A one-dimensional complex A₃BC with contact forces

The real line holds three bosons A of mass 5 and charge −1, one particle B of mass 1 and charge −1 and one particle C of mass 4 and charge 6. H = Σpᵢ²/2mᵢ + Σgᵢⱼδ(xᵢ − xⱼ) over ten pairs (ħ = 1), with the charges' products g(AA) = 1, g(AB) = 1, g(AC) = −6 and g(BC) = −6. Is A₃BC stable, and where is the bottom E of its spectrum?

Decimal bounds are rounded outwards (lower ones down, upper ones up). Percentages come from the printed bounds.

A pair of reduced mass μ has the cusp exp(−κ|x|), with κ = −μg: κ(AA) = −1 × 5/2 = −5/2, κ(AB) = −1 × 5/6 = −5/6, κ(AC) = 6 × 20/9 = 40/3 and κ(BC) = 6 × 4/5 = 24/5. So AC is bound at −½ × 40/3 × 6 = −40 and BC is bound at −½ × 24/5 × 6 = −72/5.

Hall–Post: the internal kinetic energy is the sum of the pairs' relative ones with weights (mᵢ + mⱼ)/20, and each weight divides that pair's energy. Dropping the AA and AB repulsion leaves E ≥ −3 × 40/(9/20) − (72/5)/(1/4) = −4864/15 ≥ −324.2667.

Barta: E is at least the least Hψ/ψ of any positive ψ. The product ψ of the ten cusps cancels every δ, and decays in each gap at the rate a = Σκ of the pairs spanning it. With vᵢ = −∂ᵢ ln ψ/mᵢ, the ten orderings up to reflection have
ordering | a | v | Hψ/ψ = −Σ½mv² | probability, rounded to sum to 1
AAABC | 15/2, 20, 75/2, 224/5 | −3/2, −5/2, −7/2, −73/10, 56/5 | −1647/5 | 0.0053
AAACB | 15/2, 20, 75/2, 23/10 | −3/2, −5/2, −7/2, 44/5, 23/10 | −1047/5 | 0.1027
AABAC | 15/2, 20, 769/30, 224/5 | −3/2, −5/2, −169/30, −23/6, 56/5 | −4871/15 | 0.0077
AABCA | 15/2, 20, 769/30, 15/2 | −3/2, −5/2, −169/30, 68/15, 3/2 | −3773/45 | 0.0461
AACAB | 15/2, 20, 172/15, 23/10 | −3/2, −5/2, 32/15, 11/6, 23/10 | −207/5 | 0.3357
AACBA | 15/2, 20, 172/15, 15/2 | −3/2, −5/2, 32/15, 119/30, 3/2 | −1973/45 | 0.1030
ABAAC | 15/2, 172/15, 769/30, 224/5 | −3/2, −119/30, −17/6, −23/6, 56/5 | −14453/45 | 0.0134
ABACA | 15/2, 172/15, 769/30, 15/2 | −3/2, −119/30, −17/6, 68/15, 3/2 | −3613/45 | 0.0803
ACAAB | 15/2, 769/30, 172/15, 23/10 | −3/2, −68/15, 17/6, 11/6, 23/10 | −3503/45 | 0.2620
BAAAC | 23/10, 172/15, 769/30, 224/5 | −23/10, −11/6, −17/6, −23/6, 56/5 | −4781/15 | 0.0438
The least value, in AAABC, proves E ≥ −1647/5 = −329.4000. The probabilities go as 1/Πa, and averaging with their unrounded values gives E ≤ −93.1524.

The v need not be a gradient. Squaring ∂ᵢ + mᵢvᵢ proves E ≥ −max Σ½mv² whenever the separation speeds of two neighbours, before and after their exchange, add up to at least −2g: −2 for AA, −2 for AB, 12 for AC and 12 for BC. The optimum rounds to this, with v reversed and negated in mirror images.
ordering | v | Σ½mv²
AAABC | −0.18, −1.18, −2.18, −7.73, 6.37 | 126.47325
AAACB | −1, −2, −3, 6.41, 4.31 | 126.46425
AABAC | −0.61, −1.61, −5.64, −2.09, 6.79 | 126.44375
AABCA | −2, −3, −7.13, 1.84, 4.96 | 126.19365
AACAB | −2.92, −3.92, 1.89, 4.48, 4.34 | 126.47
AACBA | −2.98, −3.98, 2.59, 5.62, 3.76 | 126.3544
ABAAC | −1.02, −3.47, −1.44, −2.44, 6.99 | 126.40965
ABACA | −2.67, −5.21, −3.08, 2.35, 4.92 | 126.6713
ACAAB | −4.83, −2.57, 3.62, 2.62, 3.16 | 126.44685
BAAAC | −1.23, −0.78, −1.78, −2.78, 6.96 | 126.40265
In AACAB, for instance, AA has 2 × (−1) = −2, AC has 5.81 + 6.19 = 12 with ACAAB, CA has 2.59 + 9.41 = 12 with AAACB and AB has −0.14 − 1.86 = −2 with AACBA. Hence E ≥ −126.6713.

For an upper bound, let the rate in a gap depend freely on the two groups that it separates: a = 14.2 for A–A₂BC, 3.3 for B–A₃C, 35.5 for C–A₃B, 26 for A₂–ABC, 17.8 for AB–A₂C, 28.8 for AC–A₂B and 33.5 for BC–A₃.
ordering | probability | v | Σ½mv² | contacts Σga
AAABC | 0.0138 | −2.84, −2.36, −1.5, −2, 8.875 | 199.2 | 14.2 + 26 + 33.5 − 213 = −139.3
AAACB | 0.1488 | −2.84, −2.36, −1.5, 7.55, 3.3 | 159.2 | 14.2 + 26 − 201 − 19.8 = −180.6
AABAC | 0.0161 | −2.84, −2.36, −2.8, −1.34, 8.875 | 200.0 | 14.2 + 26 + 28.8 − 213 = −144
AABCA | 0.0402 | −2.84, −2.36, −2.8, 3.65, 2.84 | 84.82 | 14.2 + 26 − 172.8 − 85.2 = −217.8
AACAB | 0.2800 | −2.84, −2.36, 2.05, 2.9, 3.3 | 68.96 | 14.2 − 156 − 106.8 + 3.3 = −245.3
AACBA | 0.0651 | −2.84, −2.36, 2.05, 3.6, 2.84 | 69.14 | 14.2 − 156 − 106.8 + 14.2 = −234.4
ABAAC | 0.0235 | −2.84, −3.6, −2.2, −1.34, 8.875 | 200.8 | 14.2 + 17.8 + 28.8 − 213 = −152.2
ABACA | 0.0587 | −2.84, −3.6, −2.2, 3.65, 2.84 | 85.55 | 14.2 + 17.8 − 172.8 − 85.2 = −226
ACAAB | 0.2527 | −2.84, −3.65, 2.2, 2.9, 3.3 | 85.38 | −85.2 − 172.8 + 17.8 + 3.3 = −236.9
BAAAC | 0.1011 | −3.3, −2.9, −2.2, −1.34, 8.875 | 200.6 | 3.3 + 17.8 + 28.8 − 213 = −163.1
The unrounded entries give E ≤ −108.5429, and sums of 3, 8 and 24 such functions, with identical particles told apart and then symmetrized, give −110.0980, −112.6959 and −113.5701 (3.4 s).

Against E ≤ −113.5701, relative gaps are 186% for Hall–Post, 190% for Barta and 11% for the unrounded v, whose bound is −126.4435 (0.097 s). Dropping the AA repulsion lowers that to −145.621. Dropping the AB repulsion lowers that to −135.432.

The same bound on the fragments gives thresholds of at least −119.8844 for B + A₃C, at least −90.4201 for A + A₂BC, at least −81.0484 for AB + A₂C, at least −52.2782 for A₂ + ABC, −40 for AC + A₂B, −72/5 for BC + A₃ and 0 for C + A₃B. The upper bound is not below the value for B + A₃C, so stability is left open.